Cutting a C₂₃H₁₇ radical with four hexagons into fragments: lower bounds in the Hubbard model

The molecule is C₂₃H₁₇, with the SMILES [CH2]C=C(c1ccccc1)c1cccc2c1ccc1ccccc12. Its 23 carbons, numbered in that order, have one π orbital each, and the 26 bonds are 1–2–…–9, 10–11–…–23, 3–10, 4–9, 10–15, 14–23 and 18–23. The Hamiltonian is H = −t Σ hᵢⱼ + U Σ nᵢ↑nᵢ↓, where hᵢⱼ = Σσ (c†ᵢσ cⱼσ + h.c.) hops along a bond. Here t = 1 and U = 12, so energies are in units of t.

We bound E₀, the lowest energy of this finite lattice model with 23 π electrons, using interacting pieces of at most six atoms.

Bounds are rounded outwards (lower ones down, upper ones up). Gaps and percentages come from the printed numbers.

From above, the best determinant found gives −4.292 and a matrix-product state of bond dimension 300 gives E₀ ≤ −5.658, with a hopping energy of −11.1. For a lower bound, put xᵢ = nᵢ − 1 and qᵢ = xᵢ²/2. Since Σxᵢ = 0, the on-site terms equal 12Σqᵢ. If H is cut into pieces, E₀ is at least the sum of their lowest eigenvalues, each taken over all electron numbers N and spins S (Anderson's bound).

Start with the bonds. Each term is shared equally among those of the 26 pieces that contain it. Like pieces share a row.

piece | how many | N, S | energy ≥
−h₁₂ + 12q₁ + 6q₂ | 1 | 2, 0 | −0.4245
−h₂₃ + 6q₂ + 4q₃ | 9 | 2, 0 | −0.7016
−h₃₄ + 4(q₃ + q₄) | 6 | 2, 0 | −0.8285
−h₅₆ + 6(q₅ + q₆) | 10 | 2, 0 | −0.6056

So E₀ ≥ −0.4245 − 9×0.7016 − 6×0.8285 − 10×0.6056 = −17.7659. The pieces' ground states disagree: ⟨q₂⟩ is 0.022 in {1, 2} but 0.055 in {2, 3} (the symmetry-averaged trial state has 0.018). Moving a little of a term to the piece where it contributes the higher energy raises the sum.

The next table tunes the shares, then adds a free-electron piece that spans the whole graph (its minimum is −Σ|one-electron levels|), and then lets overlapping pieces trade terms Sᵢ·Sⱼ, xᵢxⱼ and longer hops that cancel in the sum. A piece that lies inside a larger one is dropped. A linking piece is a bond that those rings miss, with its neighbours if that makes at most six.

pieces | how many | atoms in each | equal | tuned | free piece | trades | gap/hopping energy | seconds
bonds | 26 | 2 | −17.77 | −17.41 | −17.25 | −17.25 | 104% | 4.8
stars (an atom and its neighbours) | 22 | 3–4 | −9.60 | −7.05 | −7.05 | −6.96 | 12% | 13
connected triples | 36 | 3 | −10.61 | −8.34 | −8.34 | −8.30 | 24% | 21
hexagons with linking pieces | 7 | 5–6 | −7.77 | −6.94 | −6.94 | −6.86 | 11% | 53
connected sets of four | 59 | 4 | −10.25 | −6.71 | −6.71 | −6.50 | 7.6% | 170
bonds with all their neighbours | 25 | 4–6 | −9.04 | −6.42 | −6.42 | −6.23 | 5.2% | 94

For the bonds with all their neighbours, the three steps remove 77%, 0% and 6% of the equal shares' gap. The connected sets of four end above the hexagons with linking pieces, although the latter have up to six atoms.

Here is a whole certificate on the hexagons with linking pieces, with the shares from the column “tuned” rounded. A piece's slack is its mean in the trial state less its bound.

piece | copies | N, S | energy ≥ | slack
−h₁₂ − 0.6h₂₃ − 0.1(h₃₄ + h₃,₁₀) + 12q₁ + 11.5q₂ + 1.9q₃ + 0.1q₄ | 1 | 5, 1/2 | −0.478 | 0.029
−0.2(h₂₃ + h₃,₁₀) − 0.7h₃₄ − 0.5(h₄₅ + h₄₉) + 0.2q₂ + 5q₃ + 12.2q₄ + 0.8(q₅ + q₉) | 1 | 6, 0 | −0.462 | 0.086
−0.2(h₂₃ + h₃₄) − 0.7h₃,₁₀ − 0.5h₁₀,₁₁ − 0.9h₁₀,₁₅ + 0.3q₂ + 5.1q₃ + 12.2q₁₀ + 0.2q₁₁ + 2.8q₁₅ | 1 | 6, 0 | −0.676 | 0.200
−0.5(h₄₅ + h₄₉) − (h₅₆ + h₆₇ + h₇₈ + h₈₉) − 0.3q₄ + 11.2(q₅ + q₉) + 12(q₆ + q₇ + q₈) | 1 | 6, 0 | −1.212 | 0.030
−0.5h₁₀,₁₁ − 0.1h₁₀,₁₅ − (h₁₁,₁₂ + h₁₂,₁₃ + h₁₃,₁₄) − 0.3h₁₄,₁₅ − 0.2q₁₀ + 11.8q₁₁ + 12(q₁₂ + q₁₃) + 3.9q₁₄ + 2.7q₁₅ | 1 | 5, 1/2 or 7, 1/2 | −1.097 | 0.202
−0.7h₁₄,₁₅ − (h₁₄,₂₃ + h₁₅,₁₆ + h₁₆,₁₇ + h₁₇,₁₈) − 0.6h₁₈,₂₃ + 8.1q₁₄ + 6.5q₁₅ + 12(q₁₆ + q₁₇) + 6.1q₁₈ + 8q₂₃ | 1 | 6, 0 | −1.576 | 0.548
−(h₁₈,₁₉ + h₁₉,₂₀ + h₂₀,₂₁ + h₂₁,₂₂ + h₂₂,₂₃) − 0.4h₁₈,₂₃ + 5.9q₁₈ + 12(q₁₉ + q₂₀ + q₂₁ + q₂₂) + 4q₂₃ | 1 | 6, 0 | −1.503 | 0.250

So E₀ ≥ −0.478 − 0.462 − 0.676 − 1.212 − 1.097 − 1.576 − 1.503 = −7.004. The slacks add up to 1.345, which is this certificate's gap up to rounding, and 41% of that lies in the piece on {14, 15, 16, 17, 18, 23}. The best entry in the table of all the cuts gives −6.23 ≤ E₀ ≤ −5.658.